Certified correlations of the spin-(½, 3/2) Heisenberg dimerized J₁–J₂ chain

Each cell n ∈ ℤ has spins aₙ and bₙ of lengths ½ and 3/2 (ħ = 1), and

H = Σₙ [aₙ·bₙ + 2 bₙ·aₙ₊₁ − aₙ·aₙ₊₁ − bₙ·bₙ₊₁].

Bound the mean of O = aₙ·aₙ₊₁, averaged over n, in every ground state, and then other correlations.

Bounds are rounded outwards (lower ones down, upper ones up). Widths come from the printed bounds.

The spectrum of O runs from −0.75 to 0.25. A matrix-product state of bond dimension χ = 48 has energy at most U = −5.3535 per cell. A ground state of H is a trial state for H + tΣₙO, so if that operator's energy is at least L(t), then t⟨O⟩ ≥ L(t) − U.

For t = 2, that operator is the sum of the translates of

K = 0.1 a₂·b₂ + 0.9 a₃·b₃ + 0.2 b₁·a₂ + 1.8 b₂·a₃ + a₂·a₃ − b₁·b₂.

The lowest sectors of K begin at −4.579 for total spin 5/2, −4.9903 for 7/2 and −4.930 for 9/2. So ⟨O⟩ ≥ (−4.991 + 5.3535)/2 ≥ 0.181.

Averaged over translations, any state's density matrix on the consecutive sites a₁, b₁, a₂, b₂, a₃, b₃, a₄, b₄ (written a₁…b₄) has equal marginals on its first and last six spins. Minimizing the energy over all such matrices, at round values of t picked with hindsight from the optimization below, gives:

t | L(t) | ⟨O⟩
−10 | −7.745 | ≤ 0.240
−5 | −6.537 | ≤ 0.237
−2 | −5.829 | ≤ 0.238
1 | −5.149 | ≥ 0.204
2 | −4.935 | ≥ 0.209
5 | −4.696 | ≥ 0.131

With t optimized for each side, and shown rounded, the interval closes as follows. Each row rests on separate certificates, which are not printed. At infinite t, H drops out, which leaves a bound on O alone, such as an end of its spectrum. Widths are fractions of the operator's spectral range.

best cluster tried of each length, by L(0) | L(0) | best t (lower, upper) | ⟨O⟩ | width | time
b₁…a₃ | −5.538 | 3.4871, −∞ | 0.179 to 0.25 | 7.1% | 0.07 s
b₁…b₃ | −5.417 | 2.56, −12 | 0.184 to 0.247 | 6.3% | 0.1 s
a₁…b₃ | −5.406 | 3.0, −11 | 0.203 to 0.247 | 4.4% | 0.2 s
b₁…b₄ | −5.371 | 1.74, −3.4 | 0.208 to 0.237 | 2.9% | 0.8 s
a₁…b₄ | −5.371 | 2.0, −3.4 | 0.209 to 0.237 | 2.8% | 3 s

Without any U, a₁…b₄ allows −0.501 to 0.25; with U = −4.74999 (χ = 1), 0.058 to 0.25; with U = −5.302 (χ = 2), 0.190 to 0.245; with U = −5.3498 (χ = 4), 0.207 to 0.238.

The same method bounds other means. The last two columns, from the density matrix that gives L(0) and from the trial state, are uncertified.

operator | spectral range | proved on a₁…b₄ | width | at L(0) | trial state
aₙ·bₙ | 2 | −0.930 to −0.796 | 6.7% | −0.865 | −0.862
bₙ·aₙ₊₁ | 2 | −1.102 to −1.001 | 5.1% | −1.054 | −1.058
aₙ·aₙ₊₁ | 1 | 0.209 to 0.237 | 2.8% | 0.224 | 0.219
bₙ·bₙ₊₁ | 6 | 2.124 to 2.208 | 1.4% | 2.171 | 2.155
aₙ·bₙ₊₁ | 2 | −0.755 to −0.594 | 8.1% | −0.677 | −0.644
bₙ·aₙ₊₂ | 2 | −0.781 to −0.632 | 7.5% | −0.707 | −0.689
aₙ·aₙ₊₂ | 1 | 0.166 to 0.227 | 6.1% | 0.205 | 0.184
bₙ·bₙ₊₂ | 6 | 2.006 to 2.177 | 2.9% | 2.111 | 2.040
aₙ·bₙ₊₂ | 2 | −0.779 to −0.508 | 14% | −0.707 | −0.583

These averages over n have consequences. The spins aₙ and bₙ are entangled for at least some n, as −0.796 < −0.75, the limit for separable states. The spins bₙ and aₙ₊₁ are entangled for at least some n, as −1.001 < −0.75.